Sturmian bounds for H₆⁵⁺ as a piece of the face-centred cubic lattice

Nuclei 1–6, each of charge 1, are fixed at (0,1,0), (1,0,0), (1,2,0), (2,0,1), (2,2,1) and (3,1,1), in units of 2.5/√2. An electron in ℝ³, at distances r₁, …, r₆ from them, has H = −½Δ − 1/r₁ − … − 1/r₆ in atomic units. We enclose its ground energy E.

Bounds are rounded outwards (lower ones down, upper ones up), and the ratios Mv/v up for E's lower bound and down for its upper one. Gaps and percentages of −E come from the printed bounds.

The point group C₂h makes the sites within {1,6} and {2–5} equivalent. The table gives the distances Rᵢⱼ, the potential of the other charges Zⱼ, and ⟨H⟩ (rounded up) in each nucleus's own 1s orbital. Distances, overlaps and matrices are shown rounded, but used unrounded.
site | to 1 | to 2 | to 3 | to 4 | to 5 | to 6 | Σ Zⱼ/Rᵢⱼ | 1s energy
1 | 0 | 2.5 | 2.5 | 4.33 | 4.33 | 5.59 | 1.44 | −1.92
2 | 2.5 | 0 | 3.54 | 2.5 | 4.33 | 4.33 | 1.54 | −2.02
Site 2 gives E ≤ −2.02, and merging all 6 units of charge gives E ≥ −18.

In the inner product of −½Δ + k²/2, k/rᵢ = Σₙ Pᵢₙ/n, where Pᵢₙ projects on the n² Sturmians of shell n about site i (hydrogen orbitals, all with exponent k). So H ≥ −k²/2 exactly when K = Σ ZᵢPᵢₙ/n is at most k (Birman–Schwinger). Past shell N, replacing 1/n by 1/(N+1) raises K and gives a lower bound on E, while replacing it by 0 gives an upper bound. As Σₙ Pᵢₙ = 1, either leaves a finite matrix.

For N = 1, K ≤ 3 + ½Σ ZᵢPᵢ₁, and that sum's nonzero eigenvalues are those of Mᵢⱼ = S(Rᵢⱼ)Zⱼ, with the overlap S(R) = (1+kR)e^(−kR). For a positive v, the top one lies between the least and greatest (Mv)ᵢ/vᵢ (Collatz–Wielandt). At k = 3.55, S(2.5) = 0.0014 and the rest are under 0.0005. With v = 1 the greatest ratio is 1.003. So K ≤ 3 + 1.003/2 ≤ 3.55, and E ≥ −6.30125.
For the upper bound, K ≥ Σ ZᵢPᵢ₁. At k = 1.35, S(2.5) = 0.150, S(3.54) = 0.049, S(4.33) = 0.020 and S(5.59) = 0.0045. Here are M, with its columns summed over equivalent sites, and a v:
M | 1,6 | 2–5 | v | Mv/v
1 | 1.005 | 0.339 | 4 | 1.428
2 | 0.170 | 1.218 | 5 | 1.353
So K reaches 1.353 ≥ 1.35, and E ≤ −0.91125.

More shells, with k tuned, give these bounds in interval arithmetic. Only functions invariant under C₂h are needed, as the ground state is positive.
N | functions | tail 6/(N+1) | lower | upper | gap/(−E) | time
1 | 2 | 3 | −6.14 | −0.92 | 227% | 40 ms
2 | 9 | 2 | −3.60 | −1.30 | 100% | 50 ms
3 | 24 | 3/2 | −2.71 | −1.72 | 43% | 40 ms
4 | 50 | 6/5 | −2.43 | −2.03 | 17% | 50 ms
6 | 147 | 6/7 | −2.324 | −2.250 | 3.2% | 0.1 s
8 | 324 | 2/3 | −2.308 | −2.281 | 1.2% | 0.3 s
12 | 1014 | 6/13 | −2.3005 | −2.2925 | 0.35% | 2.6 s
15 | 1920 | 3/8 | −2.2992 | −2.2950 | 0.18% | 9.3 s
From N = 8 to 15 the gap falls like N^−3.0. The upper bound passes site 2's −2.02 by N = 4. An uncertified Ritz calculation in 294 Gaussians gives −2.2975.

A cut only misprices the weight beyond it. Here, uncertified, are the N = 15 trial state's weights ⟨Pᵢₙ⟩ in percent, the Gaussians' ⟨1/rᵢ⟩ = −∂E/∂Zᵢ, and the same derivative of the N = 2 lower bound.
site | n=1 | 2 | 3 | 4 | 5 | 6 | n>6 | ⟨1/rᵢ⟩ | at N=2
1 | 6.1 | 11.4 | 19.8 | 23.4 | 17.9 | 10.7 | 10.7 | 0.391 | 1.14
2 | 12.3 | 16.6 | 21.8 | 22.5 | 14.8 | 6.2 | 5.8 | 0.483 | 1.16
So ⟨−½Δ⟩ ≈ −2.298 + 2×0.391 + 4×0.483 ≈ 0.42. Cutting only some sites from 8 shells to 2 drops the lower bound from −2.308 to −3.016 for {2–5} (31% of −E) and −2.589 for {1,6} (12%).

Changing the charge of {1,6}, at N = 8:
charge | E
0.25 | [−1.771, −1.751]
0.5 | [−1.942, −1.921]
0.75 | [−2.120, −2.096]
1 | [−2.308, −2.281]
1.25 | [−2.527, −2.481]
1.5 | [−2.85, −2.71]
E is concave in it, with slope −2⟨1/r₁⟩. So the chords from 1 to 0.25 and 1.25 prove 0.34 ≤ ⟨1/r₁⟩ ≤ 0.492.